Electron capture from He⁺ (n = 2) into Cl¹⁶⁺ (n = 12)

An electron in ℝ³ has H = −½Δ − 17/r_A − 2/r_B in atomic units, with A and B fixed R apart. In ξ = (r_A+r_B)/R and η = (r_B−r_A)/R, the level 13qσ of ClHe¹⁸⁺ has axial angular momentum m = 0, no node in ξ and 12 nodes in η, and 14rσ has one more in η (the names are those of the united atom). How close do their energies E come for 22 ≤ R ≤ 35?

Bounds are rounded outwards (lower ones down, upper ones up). Percentages and the tables' bounds on the gap come from the printed numbers.

A's n = 12 parabolic state with n₁ = 0, n₂ = 11 has E ≈ −1.003 − 2/R − 396/(17R²) − 290.5/R³, and B's n = 2 state with n₂ = 1 has E ≈ −1/2 − 17/R − 51/(2R²) − 51/(2R³). To order 1/R these uncertified curves meet at 15/(145/288) = 29.8, and with all their terms at 29.3. Their combinations have 11 + 1 = 12 or 13 nodes in η.

With E = −2p²/R², 2r_Ar_B(H−E) is the sum of X = −∂(ξ²−1)∂ + p²(ξ²−1) − 19Rξ on ξ > 1 and Y = −∂(1−η²)∂ + p²(1−η²) − 15Rη on |η| < 1. Both levels use X's lowest eigenvalue α, with Y's 13th or 14th β. Those never coincide, so 13qσ and 14rσ can't cross. As α + β grows with p and vanishes at a level, the level is above a trial energy exactly when α + β > 0 there. On Laguerre and Legendre series, X and Y are diagonal plus a sum of squares. Dropping the squares beyond a cut gives exact floors under α and β, and zeroing the coefficients beyond it gives ceilings.
At R = 28.82 and p = 21.615, 13qσ has α ≤ −518.14 and β ≤ 518.03, so α + β ≤ −0.11, and 14rσ has α ≥ −518.15 and β ≥ 518.29, so α + β ≥ 0.14. In Y, 467.2(1−η²) − 432.3η crests at η = −0.46 with the value 567.2, 49.2 above 13qσ's β ≈ 518.0, so the electron has to tunnel from B to A.

At 28.82, cuts at N Laguerre and L Legendre terms give:
N | L | 13qσ | 14rσ | apart by at least | time
3 | 27 | [−2.09, −1.12] | [−1.84, −1.04] | overlap | 10 ms
3 | 30 | [−1.34, −1.12] | [−1.15, −1.09] | overlap | 20 ms
3 | 33 | [−1.136, −1.125] | [−1.128, −1.121] | overlap | 20 ms
3 | 36 | [−1.1274, −1.1255] | [−1.1257, −1.1241] | overlap | 20 ms
4 | 36 | [−1.12578, −1.12556] | [−1.12438, −1.12419] | 0.00118 | 20 ms
4 | 39 | [−1.12562, −1.12560] | [−1.12426, −1.12423] | 0.00134 | 20 ms

From 22 to 35 the two trade places. The last column has each one's probability (uncertified) of being on B's side of the crest in Y's potential.
R | 13qσ | 14rσ | gap ≤ | on B
22 | [−1.34, −1.33] | [−1.22, −1.21] | 0.13 | 0.88, 0.13
28.6 | [−1.1303, −1.1302] | [−1.1266, −1.1265] | 0.0038 | 0.95, 0.05
28.75 | [−1.1269, −1.1268] | [−1.1252, −1.1251] | 0.0018 | 0.79, 0.21
28.82 | [−1.125604, −1.125603] | [−1.124239, −1.124238] | 0.00137 | 0.47, 0.52
28.9 | [−1.1246, −1.1245] | [−1.1228, −1.1227] | 0.0019 | 0.15, 0.85
29 | [−1.1237, −1.1236] | [−1.1207, −1.1206] | 0.0031 | 0.04, 0.96
35 | [−1.091, −1.090] | [−1.009, −1.008] | 0.083 | <0.01, >0.99

A table says nothing between its rows, but the product RE falls as R grows, by the virial theorem. So on a stretch [x, y] the gap is at least (y × 14rσ's floor at y − x × 13qσ's ceiling at x)/y. For instance,
on [32.7, 35], (32.7×1.1 − 35×1.009)/35 ≥ 0.0187;
on [31.3, 32.7], (31.3×1.108 − 32.7×1.047)/32.7 ≥ 0.0135;
on [30.35, 31.3], (30.35×1.114 − 31.3×1.073)/31.3 ≥ 0.00718;
on [28.828, 28.847], (28.828×1.12548 − 28.847×1.12379)/28.847 ≥ 0.000948;
on [28.81, 28.828], (28.81×1.12576 − 28.828×1.12412)/28.828 ≥ 0.000937;
on [28.79, 28.81], (28.79×1.12611 − 28.81×1.12439)/28.81 ≥ 0.000938;
on [23.5, 25.8], (23.5×1.28 − 25.8×1.155)/25.8 ≥ 0.0108;
on [22, 23.5], (22×1.336 − 23.5×1.189)/23.5 ≥ 0.0617.
26 stretches prove a gap of at least 0.000800, 44 stretches (1.2 s) prove 0.00125, and 78 stretches (2.1 s) prove 0.00134. So the least gap is in [0.00134, 0.00137], which fixes it to 2.2%; its top end is 0.27% of He⁺'s n = 2 binding energy.

The slopes of the two series differ by 15/R² + 4.41/R³ − 795/R⁴ = 0.0171 at R = 28.8. With that, Landau–Zener theory (no bound) gives even odds of capture in one passage at the radial speed π(0.00137)²/(2 ln 2 × 0.0171) = 0.00025.